Heisenberg star of five spins with a mode that stretches one bond

With Pauli matrices X, Y, Z, and no cut-off on the quanta, whose energy is the unit,
H = h + a†a + gV(a + a†), g = 0.8,
h = 0.5(X₁X₂ + Y₁Y₂ + Z₁Z₂ + X₁X₃ + Y₁Y₃ + Z₁Z₃ + X₁X₄ + Y₁Y₄ + Z₁Z₄ + X₁X₅ + Y₁Y₅ + Z₁Z₅),
V = X₁X₂ + Y₁Y₂ + Z₁Z₂.
Enclose the lowest energy E.

Bounds, which may include a small safety margin, are rounded outwards (lower ones down, upper ones up). Gaps come from the printed numbers.

h has the lowest level −3.000. With |A|² = A†A, dropping |a + gV|² leaves h − 0.64V² ≥ −7.822, where
V² = 3 − 2(X₁X₂ + Y₁Y₂ + Z₁Z₂).
The bound ignores the commutators
C = [h, V] = −i(X₁Y₂Z₃ − X₁Z₂Y₃ − Y₁X₂Z₃ + Y₁Z₂X₃ + Z₁X₂Y₃ − Z₁Y₂X₃ + X₁Y₂Z₄ − X₁Z₂Y₄ − Y₁X₂Z₄ + Y₁Z₂X₄ + Z₁X₂Y₄ − Z₁Y₂X₄ + X₁Y₂Z₅ − X₁Z₂Y₅ − Y₁X₂Z₅ + Y₁Z₂X₅ + Z₁X₂Y₅ − Z₁Y₂X₅),
D = [V, C] = −4(X₁X₃ + Y₁Y₃ + Z₁Z₃ + X₁X₄ + Y₁Y₄ + Z₁Z₄ + X₁X₅ + Y₁Y₅ + Z₁Z₅ − X₂X₃ − Y₂Y₃ − Z₂Z₃ − X₂X₄ − Y₂Y₄ − Z₂Z₄ − X₂X₅ − Y₂Y₅ − Z₂Z₅),
C†C = 18 − 6(X₁X₂ + Y₁Y₂ + Z₁Z₂) − 2(X₁X₃ + Y₁Y₃ + Z₁Z₃ + X₁X₄ + Y₁Y₄ + Z₁Z₄ + X₁X₅ + Y₁Y₅ + Z₁Z₅ + X₂X₃ + Y₂Y₃ + Z₂Z₃ + X₂X₄ + Y₂Y₄ + Z₂Z₄ + X₂X₅ + Y₂Y₅ + Z₂Z₅) + 4(X₃X₄ + Y₃Y₄ + Z₃Z₄ + X₃X₅ + Y₃Y₅ + Z₃Z₅ + X₄X₅ + Y₄Y₅ + Z₄Z₅) − 4(X₁X₂X₃X₄ + Y₁Y₂Y₃Y₄ + Z₁Z₂Z₃Z₄ + X₁X₂X₃X₅ + Y₁Y₂Y₃Y₅ + Z₁Z₂Z₃Z₅ + X₁X₂X₄X₅ + Y₁Y₂Y₄Y₅ + Z₁Z₂Z₄Z₅) − 2(X₁Y₂X₃Y₄ + X₁Y₂Y₃X₄ + X₁Z₂X₃Z₄ + X₁Z₂Z₃X₄ + Y₁X₂X₃Y₄ + Y₁X₂Y₃X₄ + Y₁Z₂Y₃Z₄ + Y₁Z₂Z₃Y₄ + Z₁X₂X₃Z₄ + Z₁X₂Z₃X₄ + Z₁Y₂Y₃Z₄ + Z₁Y₂Z₃Y₄ + X₁Y₂X₃Y₅ + X₁Y₂Y₃X₅ + X₁Z₂X₃Z₅ + X₁Z₂Z₃X₅ + Y₁X₂X₃Y₅ + Y₁X₂Y₃X₅ + Y₁Z₂Y₃Z₅ + Y₁Z₂Z₃Y₅ + Z₁X₂X₃Z₅ + Z₁X₂Z₃X₅ + Z₁Y₂Y₃Z₅ + Z₁Y₂Z₃Y₅ + X₁Y₂X₄Y₅ + X₁Y₂Y₄X₅ + X₁Z₂X₄Z₅ + X₁Z₂Z₄X₅ + Y₁X₂X₄Y₅ + Y₁X₂Y₄X₅ + Y₁Z₂Y₄Z₅ + Y₁Z₂Z₄Y₅ + Z₁X₂X₄Z₅ + Z₁X₂Z₄X₅ + Z₁Y₂Y₄Z₅ + Z₁Y₂Z₄Y₅).

Eigenstates have ⟨[H, Va]⟩ = ⟨(C − V)a − gV²⟩ = 0. Adding cg times this and its adjoint turns the square into |a + g(1 − c)V − gcC|², and leaves h − g²[(1 + c²)V² − c(1 − c)D + c²C†C]. Its lowest level, a lower bound on E for any c, is at least −7.647 at c = 0.02, −7.588 at 0.03, −7.528 at 0.05, −7.706 at 0.1 and −8.310 at 0.15 (near the best of eleven values tried, 20 ms in all). For c = 0.05 the operator is
h − 0.6416V² + 0.0304D − 0.0016C†C.

The adiabatic bound works with the coordinate q = (a + a†)/2 instead. The zero-point energy of an oscillator of frequency κ gives a†a ≥ (1 − κ²)q² − (1 − κ)/2, and what is left can be minimized at each q. The lowest level of h + 1.6qV is concave in q, so it lies above its chords, and its slope is at most 4.8 in size. At q = −2.8, −2.4, …, 2.8 it is at least −6.481, −5.841, −5.201, −4.561, −3.921, −3.281, −2.641, −3.001, −4.271, −5.902, −7.673, −9.505, −11.367, −13.247, −15.137. With κ = 0.05 the worst piece is −1.967 − 4.7q + 0.9975q² − 0.475, at q ≈ 2.356, so E ≥ −7.979. A finer and wider grid gives −7.977 at κ = 0.05, and a coherent state at q = 2.4 gives E ≤ −7.486.

Ritz gives −4.237 with 1 quantum, −5.164 with 2, −6.325 with 4, −7.270 with 8 and −7.49644 with 16. From below, E ≥ x if every 32×32 pivot Fₙ = h + n − x − (n + 1)g²VFₙ₊₁⁻¹V is positive, where a completed square shows Fₙ ≥ n/2 for large n. With that and Ritz at 44 quanta, E is in [−7.4970226, −7.4970225] (0.1 s). Relative to the shift from h's level (≈ 4.50) the gaps are 7.2% (square), 0.69% (commutator) and 11% (adiabatic).

uncertified means | h | V² | D | C†C
lowest level at c = 0 | −2.46 | 8.38 | 16.57 | 60.00
at c = 0.05 | −2.07 | 8.80 | 9.56 | 60.00
Ritz state, with ⟨a†a⟩ ≈ 5.5 | −1.96 | 8.87 | 7.54 | 60.00

As g varies, with the lower bounds on the left:
g | square | commutator (c) | adiabatic (κ) | E | coherent state
0.2 | −3.246 | −3.157 (0.15) | −3.380 (0.6) | [−3.133, −3.132] | −3.105
0.4 | −4.048 | −3.776 (0.15) | −4.098 (0.25) | [−3.710, −3.709] | −3.656
0.6 | −5.542 | −5.200 (0.1) | −5.603 (0.1) | [−5.147, −5.146] | −5.122
0.8 | −7.822 | −7.528 (0.05) | −7.977 (0.05) | [−7.498, −7.497] | −7.486
1.2 | −14.753 | −14.582 (0.03) | −15.066 (0) | [−14.568, −14.567] | −14.558
1.6 | −24.714 | −24.618 (0.02) | −25.101 (0) | [−24.601, −24.600] | −24.598